Do 6gπ and 6hπ cross in NHe⁸⁺?

An electron in ℝ³ has H = −½Δ − 7/r_A − 2/r_B in atomic units, with A and B fixed R apart. In ξ = (r_A+r_B)/R and η = (r_B−r_A)/R, the level 6gπ has axial angular momentum m = 1, one node in ξ and 3 nodes in η, and 6hπ has m = 1, no node in ξ and 4 nodes in η (the names are those of the united atom). Are their energies E(R) ever equal?

Bounds are rounded outwards (lower ones down, upper ones up). The column "apart by at least" and the percentage come from the printed bounds.

6gπ starts from charge 9's 6g as −9/8 − 0.01288R². 3pπ, 4dπ, 5fπ and 6gπ never cross, so at large R they end at −49/18 (n = 3 on A), −49/32 (n = 4 on A), −49/50 (n = 5 on A) and −49/72 (n = 6 on A), 6gπ with parabolic numbers n₁ = 1, n₂ = 3. There it is about −49/72 − 2/R − 36/(7R²).
6hπ starts from charge 9's 6h as −9/8 − 0.007343R². 2pπ, 3dπ, 4fπ, 5gπ and 6hπ never cross, so at large R they end at −49/8 (n = 2 on A), −49/18 (n = 3 on A), −49/32 (n = 4 on A), −49/50 (n = 5 on A) and −49/72 (n = 6 on A), 6hπ with parabolic numbers n₁ = 0, n₂ = 4. There it is about −49/72 − 2/R − 72/(7R²).
These series put 6gπ lower at small R and 6hπ lower at large R.

With E = −2p²/R², 2r_Ar_B(H−E) is the sum of X = −∂(ξ²−1)∂ + 1/(ξ²−1) + p²(ξ²−1) − 9Rξ on ξ > 1 and Y = −∂(1−η²)∂ + 1/(1−η²) + p²(1−η²) − 5Rη on |η| < 1. 6gπ pairs X's second eigenvalue α with Y's fourth β, and 6hπ the lowest with the fifth. As α + β grows with p and vanishes at the level, a level is above a trial energy exactly when its α + β > 0 there. On Laguerre and Legendre series, X and Y are diagonal plus a sum of squares. Dropping the squares beyond a cut gives exact floors under α and β, and zeroing the coefficients beyond it gives ceilings.
At R = 2.5 and p = 1.93, 6gπ has α ≤ −22.9 and β ≤ 22.8, so α + β ≤ −0.1; 6hπ has α ≥ −32.1 and β ≥ 32.5, so α + β ≥ 0.4. So 6gπ < −2(1.93/2.5)² < 6hπ.
At R = 4 and p = 3.15, 6gπ has α ≥ −26.4 and β ≥ 27.3, so α + β ≥ 0.9; 6hπ has α ≤ −36.9 and β ≤ 36.7, so α + β ≤ −0.2. So 6hπ < −2(3.15/4)² < 6gπ.
Hence they cross between 2.5 and 4. At 4, cuts at N Laguerre and L Legendre terms give:
N | L | 6hπ | 6gπ | apart by at least | time
3 | 6 | [−1.41, −1.17] | [−1.32, −1.15] | overlap | 10 ms
4 | 8 | [−1.281, −1.254] | [−1.207, −1.200] | 0.047 | 10 ms
4 | 10 | [−1.2567, −1.2563] | [−1.2029, −1.2011] | 0.0534 | 10 ms

Bisecting [2.5, 4], with cuts that enclose each level to 1/30 of their difference before rounding:
R | 6gπ | 6hπ | lower | N, L (each the larger of the two levels')
3 | [−1.210, −1.209] | [−1.200, −1.199] | 6gπ | 5, 9
3.5 | [−1.212, −1.210] | [−1.228, −1.227] | 6hπ | 5, 10
3.2 | [−1.2117, −1.2116] | [−1.2101, −1.2100] | 6gπ | 5, 10
3.4 | [−1.2118, −1.2116] | [−1.2214, −1.2213] | 6hπ | 5, 10
3.3 | [−1.2120, −1.2118] | [−1.2157, −1.2156] | 6hπ | 5, 10
3.25 | [−1.2119, −1.2117] | [−1.2129, −1.2127] | 6hπ | 5, 10
3.22 | [−1.21172, −1.21170] | [−1.21112, −1.21111] | 6gπ | 5, 11
3.24 | [−1.21178, −1.21177] | [−1.21224, −1.21223] | 6hπ | 5, 11
3.23 | [−1.211744, −1.211743] | [−1.211678, −1.211675] | 6gπ | 6, 11
A crossing lies in [3.23, 3.24], a range of 0.31%. The product RE falls as R grows, by the virial theorem, so the energy there is between 3.24×(−1.2118)/3.23 ≥ −1.2156 and 3.23×(−1.2117)/3.24 ≤ −1.2079, using long cuts for 6gπ's floor at 3.24 and its ceiling at 3.23.

There, uncertified, 6gπ has kinetic energy 1.22, ⟨ξ⟩ = 2.00 and ⟨η⟩ = −0.17 in its eigenfunctions of X and Y, and 6hπ has 1.39, 2.14 and −0.12, so the slopes differ by 0.17/3.23 ≈ 0.053. Both have m = 1, yet the non-crossing rule fails, because α is a further conserved quantity: about −24.7 for 6gπ and −34.2 for 6hπ.

Since RE falls, on a stretch [x, y] the difference 6gπ − 6hπ is at least (y × 6gπ's floor at y − x × 6hπ's ceiling at x)/y:
on [6.3, 8], (6.3×1.32 − 8×1.01)/8 ≥ 0.0295;
on [5.41, 6.3], (5.41×1.31 − 6.3×1.1)/6.3 ≥ 0.0249;
on [4.89, 5.41], (4.89×1.29 − 5.41×1.15)/5.41 ≥ 0.0160;
on [4.55, 4.89], (4.55×1.28 − 4.89×1.17)/4.89 ≥ 0.0210;
on [4.31, 4.55], (4.31×1.27 − 4.55×1.19)/4.55 ≥ 0.0130;
on [4.13, 4.31], (4.13×1.263 − 4.31×1.193)/4.31 ≥ 0.0172;
on [4, 4.13], (4×1.256 − 4.13×1.199)/4.13 ≥ 0.0174.
That excludes a crossing from 4 to 8.